Moment hierarchy for a Kitaev–Heisenberg-type model on the simplex-decorated square-octagon lattice, K = (1, 1, 1, 1), J = −0.1

Spins 1/2 with Pauli matrices σ = (X, Y, Z) sit on the infinite square-octagon lattice with every site replaced by a fully connected group of sites, one for each of its bonds. Its 2D cell has 24 sites (A1 to A8, B1 to B16), and A4(1,0) is A4 shifted by (1,0) cells. Each cell's 36 bonds form four symmetry classes:
class 1, K₁ = 1: x-bonds A1–B1, A2–B2, A3–B6, A4–B8, A5–B15, A6–B10, A7–B9, A8–B16; y-bonds A1–B13, A2–B3, A3–B4, A4–B7, A5–B5, A6–B12, A7–B11, A8–B14 (making three-site paths)
class 2, K₂ = 1: z-bonds B1–B13, B2–B3, B4–B6, B5–B15, B7–B8, B9–B11, B10–B12, B14–B16 (making dimers)
class 3, K₃ = 1: x-bonds B3–B5, B4–B7, B11–B12, B13–B14; y-bonds B1–B2, B6–B9, B8–B10, B15–B16 (making dimers)
class 4, K₄ = 1: z-bonds A1–A3, A2–A4(1,0), A5–A6(1,1), A7–A8(0,−1) (making dimers)
H = Σ K σᵞᵢσᵞⱼ + J Σ σᵢ·σⱼ counts each bond once, with J = −0.1. Here γ is the bond's own axis. Bound the ground-state energy per site, e.

Bounds and proved ranges are rounded outwards (lower ends down, upper ends up). Gaps and percentages come from the printed numbers.

Let k₁, k₂, k₃, k₄ be the means of ⟨σᵞσᵞ⟩ over each class and c₁, c₂, c₃, c₄ those of ⟨σ·σ⟩ over each class. Then e = (2/3)k₁ + (1/3)k₂ + (1/3)k₃ + (1/6)k₄ − (1/15)c₁ − (1/30)c₂ − (1/30)c₃ − (1/60)c₄. A symmetry that permutes the bonds' axes permutes X, Y and Z with them, by a rotation that includes time reversal if the permutation is odd. One bond is diagonal in Bell states, with levels −0.7, −1.1, 0.9, 0.9. Term by term, e ≥ −(3/2) × 1.1 = −1.6500.

Any state bounds e from above. These repeat a unit along the given cell vectors, perhaps with commuting or disjoint gates on top, so that interval arithmetic can evaluate them on the infinite lattice.
optimized unit | repeated by | e ≤
24 unentangled spins | (1,0) (0,1) | −0.5 + 10⁻⁶
24 spins with 36 commuting gates exp(−iθSᶻSᶻ), one a bond, in local axes | (1,0) (0,1) | −0.6993
two 12-site clusters | (1,0) (0,1) | −0.7330
two 12-site clusters joined by four 4-site gates | (1,0) (0,1) | −0.7426

The matrix ⟨P†Q⟩ over any list of operators is positive semidefinite in every state. A ground state averaged over symmetries keeps its energy, so entries can be equated under translations and 16 point operations, and many vanish or coincide by spin symmetries and time reversal. Optimizing over the remaining entries, or moments, is a semidefinite program, whose dual certificate is verified in interval arithmetic. Lists are centred on A1 and B1, with 1 included, and reach is the sum of an operator's sites' distances from the centre, in bonds. For example, with A1, B1, B13, A3 as sites 0 to 3, the matrix's real part includes
P \ Q | X₀ | X₁ | X₂ | iZ₀Y₂ | iZ₀Y₃
X₀ | 1 | k₁ | ⟨X₀X₂⟩ | k₁ | ⟨Y₀Y₃⟩
X₁ | k₁ | 1 | ⟨X₁X₂⟩ | 0 | 0
X₂ | ⟨X₀X₂⟩ | ⟨X₁X₂⟩ | 1 | −⟨Z₀Z₂⟩ | 0
iZ₀Y₂ | k₁ | 0 | −⟨Z₀Z₂⟩ | 1 | ⟨Y₂Y₃⟩
iZ₀Y₃ | ⟨Y₀Y₃⟩ | 0 | 0 | ⟨Y₂Y₃⟩ | 1

rung | operators added (how many at each centre) | moments | e ≥ | relative gap to −0.7426 | seconds
1 | X, Y, Z to reach 1 (12+12); H's own bond strings to reach 1 (9+9) | 19 | −0.8710 | 17% | <0.1
2 | X, Y, Z to reach 3 (42+42); H's own bond strings to reach 4 (27+27) | 287 | −0.8710 | 17% | <0.1
3 | other Pauli strings on bonds to reach 4 (54+54) | 529 | −0.8284 | 12% | 0.1
4 | products of spins two steps apart to reach 2 (54+54) | 970 | −0.8173 | 10% | 0.5
5 | three-spin products to reach 2 (81+81) | 1159 | −0.8079 | 8.8% | 1
6 | H's own bond strings to reach 6 (51+51); other Pauli strings on bonds to reach 6 (102+102); products of spins two steps apart to reach 3 (72+72); three-spin products to reach 4 (243+243) | 4272 | −0.7907 | 6.5% | 17
Three-spin products live on connected triples.

Starting from rung 5's −0.8079, each group of operators is either dropped or extended by one shell, and the extensions' gains were used to choose rung 6:
operators | e ≥ if dropped | next reach (how many) | moments | e ≥ if extended
X, Y, Z | −0.8388 | 4 (66+63) | 1800 | −0.8060
H's own bond strings | −0.8081 | 5 (45+45) | 1591 | −0.8052
other Pauli strings on bonds | −0.8340 | 5 (90+90) | 1734 | −0.8014
products of spins two steps apart | −0.8140 | 3 (72+72) | 1474 | −0.8078
three-spin products | −0.8173 | 3 (189+189) | 1516 | −0.8007
Dropping X, Y, Z costs most, 0.0309 or 47% of that rung's gap. Of the extensions that were run, that of three-spin products gains most, 0.0072 or 11% of that rung's gap.

Rung 6 raises the −1.6500 found by hand to −0.7907, with a separate certificate that isn't printed. So −0.7907 ≤ e ≤ −0.7426, which is 0.2426 to 0.2907 below the unentangled state's −0.5. Minimizing and maximizing a mean under rung 5 and e ≤ −0.7426 bounds it too.
symmetry-averaged mean | rung 6, uncertified | best trial state | proved range
k₁ | −0.471 | −0.391 | −0.676 to −0.179
k₂ | −0.470 | −0.483 | −0.858 to −0.005
k₃ | −0.620 | −0.617 | not run
k₄ | −0.620 | −0.673 | not run
c₁ | −0.323 | −0.309 | not run
c₂ | −0.319 | −0.242 | not run
c₃ | 0.836 | 0.901 | not run
c₄ | 0.838 | 0.112 | ≥ −2.471

At other values of J, rung 5 and a state with commuting gates, its repeating unit and angles chosen afresh for each row, give these bounds, beside some of the rung's uncertified means:
J | e ≥ | e ≤ | relative gap | c₁ | c₂ | c₃ | c₄
−0.7 | −1.1153 | −0.9556 | 17% | 0.47 | 0.46 | 0.69 | 0.69
−0.5 | −0.9689 | −0.8018 | 21% | 0.27 | 0.26 | 0.76 | 0.76
−0.3 | −0.8607 | −0.7228 | 19% | −0.01 | −0.01 | 0.86 | 0.85
0.1 | −0.9688 | −0.8414 | 15% | −0.62 | −0.60 | −2.00 | −2.03
0.3 | −1.3162 | −1.1149 | 18% | −0.71 | −0.69 | −2.20 | −2.20
0.7 | −2.0574 | −1.7318 | 19% | −0.76 | −0.74 | −2.26 | −2.25